Eleven impenetrable particles of unequal masses

Point particles of masses 1, 1, 1, 1, 6, 1, 6, 6, 6, 6 and 6 keep that order in a hard box of length 1. H = −Σ(1/mᵢ)∂ᵢ², and ψ vanishes at every contact, so this is a billiard in an 11-simplex. Bound its ground energy E, in units of π².

Bounds are rounded outwards (lower ones down, upper ones up). Percentages come from the printed bounds.

Equal masses m are free fermions with E = 506/m, and adding mass lowers E, so 253/3 ≤ E ≤ 506.

Let s₀, …, s₁₁ be the gaps. Their product φ is positive, and its local energy Hφ/φ, whose minimum is a lower bound (Barta), is 2/(s₀s₁) + 2/(s₁s₂) + 2/(s₂s₃) + 2/(s₃s₄) + 1/(3s₄s₅) + 2/(s₅s₆) + 1/(3s₆s₇) + 1/(3s₇s₈) + 1/(3s₈s₉) + 1/(3s₉s₁₀) + 1/(3s₁₀s₁₁). Apply AM–GM with the weights (8, 5, 6, 7, 2, 8, 2, 3, 3, 3, 4)/51. The resulting monomial is least at s = (8, 13, 11, 13, 9, 10, 10, 5, 6, 6, 7, 4)/102, so π²E ≥ 8×51³/(4⁴·5¹⁰·6¹⁸·7¹⁴·8²⁴·9⁹·10²⁰·11¹¹·12⁴·13²⁶·18⁹·24⁴)^(1/51), or E ≥ 140.6.

Dropping the kinetic energy of every (k + 1)-th particle turns it into a wall that may stand anywhere. A block between walls costs e/length², and by Hölder the blocks together cost at least (Σ∛e)³. Unequal blocks are triangles and tetrahedra, certified by finite elements. Their e and all cube roots are rounded down.

k | frozen particles | blocks' masses and e | cost
1 | 1, 3, 5, 7, 9, 11 | (1) 1; (1) 1; (1) 1; (6) 1/6; (6) 1/6 | (1 + 1 + 1 + 0.550 + 0.550)³ ≥ 68.92
1 | 2, 4, 6, 8, 10 | (1) 1; (1) 1; (6) 1/6; (6) 1/6; (6) 1/6; (6) 1/6 | (1 + 1 + 0.550 + 0.550 + 0.550 + 0.550)³ ≥ 74.08
2 | 1, 4, 7, 10 | (1, 1) 5; (6, 1) 2.475; (6, 6) 5/6; (6) 1/6 | (1.709 + 1.352 + 0.941 + 0.550)³ ≥ 94.32
2 | 2, 5, 8, 11 | (1) 1; (1, 1) 5; (1, 6) 2.475; (6, 6) 5/6 | (1 + 1.709 + 1.352 + 0.941)³ ≥ 125.1
2 | 3, 6, 9 | (1, 1) 5; (1, 6) 2.475; (6, 6) 5/6; (6, 6) 5/6 | (1.709 + 1.352 + 0.941 + 0.941)³ ≥ 120.7
3 | 1, 5, 9 | (1, 1, 1) 14; (1, 6, 6) 5.220; (6, 6) 5/6 | (2.410 + 1.734 + 0.941)³ ≥ 131.4
3 | 2, 6, 10 | (1) 1; (1, 1, 6) 8.718; (6, 6, 6) 7/3; (6) 1/6 | (1 + 2.058 + 1.326 + 0.550)³ ≥ 120.1
3 | 3, 7, 11 | (1, 1) 5; (1, 6, 1) 9.806; (6, 6, 6) 7/3 | (1.709 + 2.140 + 1.326)³ ≥ 138.5
3 | 4, 8 | (1, 1, 1) 14; (6, 1, 6) 4.941; (6, 6, 6) 7/3 | (2.410 + 1.703 + 1.326)³ ≥ 160.9

Each particle moves in k of its k + 1 rows, so E ≥ 68.92 + 74.08 ≥ 143.0, E ≥ (94.32 + 125.1 + 120.7)/2 ≥ 170.0 and E ≥ (131.4 + 120.1 + 138.5 + 160.9)/3 ≥ 183.6. From above, try Πsᵃ, with a power a for each gap.

gap | adjacent Σ1/m | a | Σ(1/m)/(2a − 1) | mean s
s₀ | 1 | 3/2 | 1/2 | 4/44.5 = 0.090
s₁ | 1 + 1 = 2 | 7/4 | 4/5 | 4.5/44.5 = 0.101
s₂ | 1 + 1 = 2 | 7/4 | 4/5 | 4.5/44.5 = 0.101
s₃ | 1 + 1 = 2 | 7/4 | 4/5 | 4.5/44.5 = 0.101
s₄ | 1 + 1/6 = 7/6 | 3/2 | 7/12 | 4/44.5 = 0.090
s₅ | 1/6 + 1 = 7/6 | 3/2 | 7/12 | 4/44.5 = 0.090
s₆ | 1 + 1/6 = 7/6 | 3/2 | 7/12 | 4/44.5 = 0.090
s₇ | 1/6 + 1/6 = 1/3 | 1 | 1/3 | 3/44.5 = 0.067
s₈ | 1/6 + 1/6 = 1/3 | 1 | 1/3 | 3/44.5 = 0.067
s₉ | 1/6 + 1/6 = 1/3 | 1 | 1/3 | 3/44.5 = 0.067
s₁₀ | 1/6 + 1/6 = 1/3 | 1 | 1/3 | 3/44.5 = 0.067
s₁₁ | 1/6 | 1 | 1/6 | 3/44.5 = 0.067

With Σ(2a + 1) = 44.5 and the fourth column's sum, Dirichlet's integral gives π²E ≤ 43.5×42.5×(123/20)/4. A polynomial factor improves on it:

degree | terms | E ≤ | excess over 183.6 | time
0 | 1 | 288.1 | 57% | 10 ms
1 | 12 | 278.6 | 52% | 10 ms
2 | 78 | 258.9 | 41% | 30 ms
3 | 364 | 249.0 | 36% | 0.4 s

So 183.6 ≤ E ≤ 249.0, where the lower bound is that of k = 3. The last trial state has the mean gaps (0.088, 0.110, 0.111, 0.111, 0.093, 0.091, 0.091, 0.063, 0.063, 0.063, 0.063, 0.053).